Lower bounds from spin-reflection positivity for a 12-site piece of the square lattice in the extended Hubbard model

The sites, with one orbital each, lie on a square grid:

 1   2   3
 4   5   6   7   8
 9  10  11  12

The 16 nearest-neighbour bonds are 1–2–3, 4–5–6–7–8, 9–10–11–12, 1–4, 2–5, 3–6, 4–9, 5–10, 6–11 and 7–12. The Hamiltonian is H = −t Σ hᵢⱼ + U Σ nᵢ↑nᵢ↓ + V Σ (nᵢ − 1)(nⱼ − 1), where hᵢⱼ = Σσ (c†ᵢσ cⱼσ + h.c.) hops along a bond. Here t = 1, U = 12 and V = 1.5 on the bonds, so energies are in units of t.

E(M) is the lowest energy of this finite lattice model with 12 electrons and Sᶻ = M, that is, with total spin at least M. We certify these energies and the spin gap.

Bounds are rounded outwards (lower ones down, upper ones up), unless marked ≈. Differences and percentages come from the printed numbers, and errors marked < are rounded up.

Sites 1, 3, 5, 7, 9 and 11 form one sublattice, against six in the other, and we start from half the difference, M = 0. Exchange particles and holes for the down spins, with a sign on one sublattice. A state becomes a 924×924 matrix W, indexed by the occupations a of six up electrons and b of six down holes. H acts as L(W) = TW + WT + D∘W, where T is the spinless hopping, ∘ multiplies entries, and D(a, b) = ½Σᵢⱼ Vᵢⱼ(aᵢ − bᵢ)(aⱼ − bⱼ) with Vᵢᵢ = 12. Moving one electron from site 1 to 2 costs D = 12 − 1.5 = 10.5. The matrix V has no eigenvalue below 7.55, so the cross term −a·Vb is minus a Gram matrix.

Replacing a Hermitian W by |W| can't raise that term and changes no other, so some lowest state has W₀ ⪰ 0 (Lieb). If W ≻ 0 and L(W) ⪰ eW, then E(0) tr(W₀W) = tr(W₀L(W)) ≥ e tr(W₀W). This matrix form of Barta's bound needs only 924×924 factorizations for 853,776 amplitudes. The one-electron levels are ±2.963, ±1.983, ±1.457, ±0.975, ±0.464 and 0 (twice). W = 1 has L(W) = 2T, so the lowest six give e ≈ 2×(−7.842) = −15.684. The best determinant found gives −2.95295 and a converged Lanczos vector −3.67184. Errors below are measured from the latter, as shares of the correlation energy between the two, 0.71889.

The matrix exp(−βT) is a projected spin-density-wave state, and multiplying its entries by exp(−gD), a Jastrow factor, keeps it positive. With tr W² = 1 and δ = 10⁻⁷ added to the diagonal, the largest e and the Rayleigh quotient bracket E(0) (a dash is below −100):

β | g = 0 | g = 0.05 | g = 0.1 | g = 0.2 | g = 0.3
0.07 | [−10.6, −1.9] | [−12.5, −1.2] | [−14, −0.7] | [−15, −0.2] | [−16, −0.1]
0.15 | [−6.0, −3.06] | [−9.3, −2.3] | [−11.7, −1.5] | [−15, −0.6] | [−16, −0.2]
0.2 | [−8.3, −3.17] | [−7.6, −2.78] | [−10.5, −1.9] | [−14, −0.7] | [−15, −0.2]
0.4 | [−57, −0.9] | [−9.2, −3.22] | [−6.7, −3.00] | [−12.0, −1.4] | [−15, −0.5]
0.7 | [–, 4.2] | [−27, −1.8] | [−6.3, −3.37] | [−10.1, −2.0] | [−13.7, −0.8]
1.5 | [–, 11.5] | [−51, 2.1] | [−16, −2.3] | [−9.4, −2.5] | [−12.9, −1.1]

The best lower bound here, at β = 0.15 and g = 0, errs by 324%, and the best upper bound, at β = 0.7 and g = 0.1, by 42%. Lanczos vectors grown from W = 1 needn't be positive, so δ is tuned for their lower bounds.

steps | least eigenvalue of W | δ | E(0) ≥ | error | E(0) ≤ | error
4 | 0.003 | 0.01 | −5.56 | 263% | −3.224 | 62%
8 | −0.01 | 0.03 | −7.14 | 482% | −3.511 | 22%
12 | −0.006 | 0.03 | −9.00 | 741% | −3.592 | 11%
16 | −0.005 | 0.03 | −9.76 | 847% | −3.642 | 4.2%
24 | −0.003 | 0.01 | −8.38 | 655% | −3.6677 | 0.58%
32 | 10⁻⁴ | 3×10⁻⁴ | −5.39 | 239% | −3.67166 | 0.025%
48 | 10⁻⁴ | 10⁻⁴ | −4.14 | 65% | −3.67184 | <0.002%

After 178 Lanczos steps, W's eigenvalues begin 0.356, 0.356, 0.173, 0.173 and 0.144. With δ = 10⁻⁹ it proves −3.67185 ≤ E(0) ≤ −3.67184, in 15 s. Other sectors go the same way.

M | size of W | free electrons | E(M) ≥ | E(M) ≤ | E(M) − E(M − 1)
0 | 924 | −15.684 | −3.6719 | −3.6718 | –
1 | 792 | −15.684 | −3.5557 | −3.5556 | [0.1161, 0.1163]
2 | 495 | −14.756 | −3.2568 | −3.2567 | [0.2988, 0.2990]
3 | 220 | −12.806 | −2.7505 | −2.7504 | [0.5062, 0.5064]
4 | 66 | −9.892 | −2.0828 | −2.0827 | [0.6676, 0.6678]
5 | 12 | −5.926 | −1.2021 | −1.2020 | [0.8806, 0.8808]
6 | 1 | 0.000 | 0.0000 | 0.0000 | [1.2020, 1.2021]

So the ground state is a singlet, and the lowest state of higher spin is 0.1161 to 0.1163 above it, against 0.000 for free electrons.